Quantum bond vibrations in the dication of calicene, C₈H₆²⁺

In a Su–Schrieffer–Heeger model without Coulomb terms, 6 π electrons in all, each of spin ½, move on 8 carbon atoms, bonded along 1–2–3–4–5–6–7–8–4, 1–3. The one-electron matrix h has −t on each of the 9 bonds, and each t is the coordinate of its own untruncated oscillator, with the potential (t − 1)²/κ and the quantum ω. In units of an unstrained bond's hopping, κ = 0.6 and ω = 0.2. Enclose the ground energy E, counted from the free oscillators' zero-point energy.

Bounds are rounded outwards (lower ones down, upper ones up), and both terms of a bond's energy are rounded so as to lower it. The tables' gaps come from the printed numbers.

At t = 1, det(x + h) = (x + 1)(x² + x − 1)(x⁵ − 2x⁴ − 5x³ + 9x² + 4x − 5). The occupied Hückel levels are −2.359, −1.816, −0.677, which before rounding give −9.703. A Lewis structure that doubles 1–2, 3–4, 5–6, at t = 1.6, gives E ≤ −3·2.6 = −7.8.

At any geometry the electrons' energy is at least −tr|X| − 2μ, with X = h − μ, and tr|X| ≤ tr(A + XA⁻¹X)/2 for every matrix A > 0. That is quadratic in the t's, so H lies above a set of softened harmonic oscillators. For μ = 0 and a diagonal A, each atom adds −A/2. A bond gains −ct², with c the mean of 1/A on its two atoms, and its ground energy is −c/(1 − κc) + (ω/2)(√(1 − κc) − 1).
A = 2.1, as in McClelland's bound, gives E ≥ −8·1.05 − 9(0.6667 + 0.0155) = −14.5398. Better, take A = 2 on the six atoms with two bonds and 2.4 on the two atoms with three bonds:
four bonds of type 2–2: c = 1/2, 1 − κc = 7/10, energy −0.7143 − 0.0164
four bonds of type 2–3: c = 11/24, 1 − κc = 29/40, energy −0.6322 − 0.0149
one bond of type 3–3: c = 5/12, 1 − κc = 3/4, energy −0.5556 − 0.0134
So E ≥ −(6·2 + 2·2.4)/2 − 4·0.7307 − 4·0.6471 − 1·0.569 = −14.4802.

From above, relaxing the bonds to t = 1 + κp, with p the bond order, moves the levels to −3.14, −2.44, −1.10, at an elastic cost of 1.844. From the unrounded levels, that determinant gives E ≤ −11.513, and mixing in states with one phonon and one electron–hole pair gives E ≤ −11.586 (30 ms). The unrounded levels' HOMO–LUMO gap goes from 0.059 to 0.524. The tables give upper minus lower bound relative to the upper bound's gain over Hückel, here 1.883. The choice A = |X|, with μ at the Fermi level, makes the inequality exact at one geometry. At the relaxed one its diagonal is 2.08, 2.08, 2.36, 2.04, 1.52, 1.72, 1.72, 1.52. The first two rows are worked above, and the last bound is a separate certificate with a full matrix A.
A | E ≥ | gap
a number | −14.5398 | 157%
by number of bonds | −14.4802 | 154%
|X| with every t ≈ 1.32 | no bound: the oscillators are unstable | undefined
|X| at the relaxed geometry | no bound: the oscillators are unstable | undefined
optimized (20 ms) | −11.986 | 21%

The optimized A leaves frequencies of 0.25, 0.25, 0.64, 0.67, 0.68, 0.81, 0.81, 0.86, 0.86 times ω. Against the determinant it loses 0.473, 33% of that in the potential's minimum and 67% in zero-point energy, while the phonon admixture gains 0.073. Uncertified:
bonds | Hückel p | relaxed t | mean t in the lower bound
1–2 | 0.72 | 1.42 | 1.40
1–3, 2–3 | 0.58 | 1.36 | 1.37
3–4 | 0.44 | 1.23 | 1.21
4–5, 4–8 | 0.57 | 1.37 | 1.29
5–6, 7–8 | 0.25 | 1.11 | 1.30
6–7 | 0.89 | 1.56 | 1.34

one change | range of relaxed t | E ≥, relaxed A | E ≥, optimized A | E ≤ | gap
ω = 0.03 | as above | unstable | −11.695 | −11.526 | 9.3%
ω = 0.3 | as above | unstable | −12.137 | −11.614 | 27%
ω = 0.5 | as above | unstable | −12.407 | −11.661 | 38%
ω = 1 | as above | unstable | −12.974 | −11.748 | 60%
κ = 0.1 | 1.02 to 1.09 | −10.282 | −10.160 | −10.020 | 44%
κ = 0.2 | 1.05 to 1.18 | unstable | −10.545 | −10.334 | 33%
κ = 0.3 | 1.06 to 1.27 | unstable | −10.913 | −10.647 | 28%
κ = 1.2 | 1.02 to 2.08 | unstable | −14.112 | −13.484 | 17%
κ = 1.5 | 0.98 to 2.33 | unstable | −15.179 | −14.446 | 15%